Casimir inequalities for the spin-(½, ½, ½, 3/2, ½, ½) Heisenberg meta-phenylene chain

Each cell n ∈ ℤ has spins aₙ, bₙ, cₙ, dₙ, fₙ and gₙ of lengths ½, ½, ½, 3/2, ½ and ½ (ħ = 1), and

H = Σₙ [2 (aₙ·bₙ + bₙ·cₙ + cₙ·fₙ + fₙ·gₙ + aₙ·dₙ + dₙ·gₙ) + gₙ·aₙ₊₁].

Bound the ground-state energy per cell, e, in exact rationals by adding angular momenta.

Bounds and percentage ranges are rounded outwards (lower ends down, upper ends up), but a fraction's decimal after ≈ is rounded to the nearest. The gap and percentages come from the printed bounds.

Averaged over n, let x = ⟨aₙ·bₙ + fₙ·gₙ⟩/2, y = ⟨bₙ·cₙ + cₙ·fₙ⟩/2, z = ⟨aₙ·dₙ + dₙ·gₙ⟩/2 and u = ⟨gₙ·aₙ₊₁⟩, so that e = 4x + 4y + 4z + u. A block here is two groups of spins, with one coupling inside each and one between them. The pairs in a group of total length A add up to [A(A + 1) − Σs(s + 1)]/2, and groups of lengths A ≥ B have a scalar product in [−B(A + 1), AB]. A block's lowest level, averaged over its images under the lattice's symmetries, is a linear inequality on the means, and a linear program combines these.

Single bonds give x ≥ −3/4, y ≥ −3/4, z ≥ −5/4 and u ≥ −3/4, so e ≥ −3 − 3 − 5 − 3/4 = −47/4 = −11.75.

Blocks of three spins:
- b₁·(a₁ + c₁) ≥ −½×(1 + 1), so x + y ≥ −1 (the last optimum had −3/2).
- g₁·(d₁ + f₁) ≥ −½×(2 + 1), so x + z ≥ −3/2 (was −2).
- c₁·(b₁ + f₁) ≥ −½×(1 + 1), so y ≥ −1/2 (was −3/4).
- g₁·(d₁ + a₂) ≥ −½×(2 + 1), so z + u ≥ −3/2 (was −2).
Then e = (x + y) + 3(x + z) + 3y + (z + u) ≥ −1 − 9/2 − 3/2 − 3/2 = −17/2 = −8.5. An optimal point is x = −1/2, y = −1/2, z = −1, u = −1/2.

Blocks of four spins:
- g₁·(d₁ + f₁ + a₂) ≥ −½×(5/2 + 1), so x + z + u ≥ −7/4 (was −2).
Then e = 3(x + z) + (x + z + u) + 4y ≥ −9/2 − 7/4 − 2 = −33/4 = −8.25. An optimal point is x = −1/4, y = −1/2, z = −5/4, u = −1/4. Such blocks of five or six gain nothing in x, y, z and u alone.

All two-group blocks of up to six among seven consecutive spins (ordered a₁, b₁, c₁, d₁, f₁, g₁, a₂, …), with 22 unknowns, stay at −33/4.

From above, take products of blocks in which two groups at full length are coupled to their least total spin. The projection theorem gives the moments, and a bond between blocks has their product. Periods of 1 and 2 cells were searched.
- Single spins, repeated every two cells: point a₁, c₁, g₁, b₂, d₂, f₂ up and b₁, d₁, f₁, a₂, c₂, g₂ down. Then x = −1/4, y = −1/4, z = −3/4 and u = −1/4, so e ≤ −21/4 = −5.25.
- Pairs, repeated every two cells: couple c₁ with f₁ to a singlet, so that ⟨c₁·f₁⟩ = −3/4; likewise b₂ with c₂; couple d₁ with g₁ to total spin 1, pointing down, so that ⟨d₁·g₁⟩ = −5/4, ⟨dᶻ₁⟩ = −5/4 and ⟨gᶻ₁⟩ = 1/4; likewise d₂ with a₂, pointing up; point a₁, f₂ up and b₁, g₂ down. Then x = (−2×1/4 + 2×0)/4 = −1/8, y = (2×0 − 2×3/4)/4 = −3/8, z = (−2×5/4 − 2×5/8)/4 = −15/16 and u = (−1/16 − 1/4)/2 = −5/32, so e ≤ −189/32 ≈ −5.9063.
- Up to five spins, repeated every two cells: couple d₁ with a₁ + g₁ (spin 1) to total spin ½, pointing up, so that, for example, ⟨a₁·d₁⟩ = −5/4, ⟨dᶻ₁⟩ = 5/6 and ⟨aᶻ₁⟩ = −1/6; likewise d₂ with a₂ + g₂, pointing down; couple b₁ + f₁ (spin 1) with c₁ to total spin ½, pointing up, so that, for example, ⟨b₁·c₁⟩ = −1/2, ⟨bᶻ₁⟩ = 1/3 and ⟨cᶻ₁⟩ = −1/6; likewise b₂ + f₂ with c₂, pointing down. Then x = −1/18, y = −1/2, z = −5/4 and u = −1/36, so e ≤ −29/4 = −7.25.

Numerically, locally translation-invariant density matrices on 10 spins certify e ≥ −7.874 (0.9 s for the best cluster tried), and a matrix-product state of bond dimension 32 certifies e ≤ −7.837 (5 s). The gap between the rational bounds −33/4 and −29/4 is 1.00, about 13% of |e| ≈ 7.837. By the numerical bounds, the rational lower bound's own error is 37 to 42% of that gap.

The matrix-product state has x = −0.305, y = −0.479, z = −1.140 and u = −0.141 (uncertified). Its excess over −33/4 is the sum of each inequality's slack times its multiplier:

inequality | slack | multiplier | product
x + z ≥ −3/2 | 0.055 | 3 | 0.165
x + z + u ≥ −7/4 | 0.164 | 1 | 0.164
y ≥ −1/2 | 0.021 | 4 | 0.084

These products, from the rounded means, add up to 0.413.

With coupling J on the u bonds, e = 4x + 4y + 4z + Ju. The inequalities above give:

J | optimal x, y, z, u | e ≥
0 to 4 | −1/4, −1/2, −5/4, −1/4 | −8 − (1/4)J
4 to 8 | −1/4, −1/2, −3/4, −3/4 | −6 − (3/4)J